The order of the unnatural-parity 2p 3ℓ levels of Si¹²⁺

Two electrons move in continuous space around a fixed nucleus of charge 14. In atomic units,
H = p₁²/2 + p₂²/2 − 14/r₁ − 14/r₂ + 1/r₁₂.
Without the repulsion, the lowest ¹Pᵉ, the second ³Pᵉ, the lowest ¹D° and the lowest ³D° levels coincide, in the shell 2p 3ℓ. The superscripts 1 and 3 mean symmetry and antisymmetry in the positions of 1 and 2. Only the levels of parity (−1)^(L+1) are meant (ᵉ is even and ° odd), whose sectors have no s orbitals. In all these sectors the continuum starts at E∞ = −24.5, the 2p energy of Si¹³⁺. Prove in which order the levels lie, by enclosing their binding energies B = E∞ − E.

Bounds and intervals are rounded outwards (lower ends down, upper ends up). So are the percentages, which come from the printed intervals.

First-order perturbation theory, which proves no order, starts from B = 10.89 and raises the energies by these amounts:
level | direct repulsion | exchange | B
¹Pᵉ | 1.24 | −0.11 | 9.76
³Pᵉ | 1.24 | 0.11 | 9.54
¹D° | 1.38 | −0.08 | 9.59
³D° | 1.38 | 0.08 | 9.43
It suggests the energy order ¹Pᵉ < ¹D° < ³Pᵉ < ³D°.

A proof needs an upper bound on one level to fall below a lower bound on another. Bazley's projection replaces 1/r₁₂ by the inverse of the matrix of r₁₂ on j hydrogenic states, which by Cauchy–Schwarz lowers every level. It bounds B for each level and for the next one of its sector:
level | j | B ≤ | next level's B ≤ | exponents of r₁, r₂ in its trial function
¹Pᵉ | 7 | 9.83 | 5.47 | (7, 4.3) (8.1, 8.1)
³Pᵉ | 10 | 9.73 | 5.45 | (7, 4.3) (8.1, 8.1)
¹D° | 8 | 9.69 | 5.41 | (7, 4.3) (8.1, 8.1)
³D° | 8 | 9.58 | 5.39 | (7, 4.3) (8.1, 8.1)

With ρ the bound on the next level, Temple's inequality E ≥ ⟨H⟩ − σ²/(ρ − ⟨H⟩) turns a function of small variance σ² into a lower bound, and Lehmann's method picks the best one. Rayleigh–Ritz gives the upper bound. The functions are those exponentials times angular factors and polynomials of degree up to Ω in r₁, r₂, r₁₂. Some exponents were tuned beforehand with dozens of terms, which the times leave out. Brackets give the best interval for B so far, Bazley's bound included. A level is refined, up to Ω = 11 or 380 terms, only while its interval overlaps another's, and otherwise keeps its last one.
Ω = 1 (up to 4 terms, 0.03 s): ¹Pᵉ [9.7704, 9.7761], ³Pᵉ [9.566, 9.637], ¹D° [9.6064, 9.6144], ³D° [9.469, 9.486]. In energy, this puts ¹Pᵉ below ³Pᵉ, ¹D° and ³D°; ¹D° below ³D°; ³Pᵉ below ³D°.
Ω = 2 (up to 12 terms, 0.04 s): ³Pᵉ [9.575, 9.587], ¹D° [9.60752, 9.60822]. In energy, this puts ¹D° below ³Pᵉ.

So the energies obey ¹Pᵉ < ¹D° < ³Pᵉ < ³D°. Between neighbours whose order is proved, B falls by 1.6 to 1.8% from ¹Pᵉ to ¹D°, 0.21 to 0.35% from ¹D° to ³Pᵉ and 0.92 to 1.3% from ³Pᵉ to ³D°. First order has every proved pair right. Contrary to Hund's first rule, ¹Pᵉ lies below ³Pᵉ and ¹D° lies below ³D°.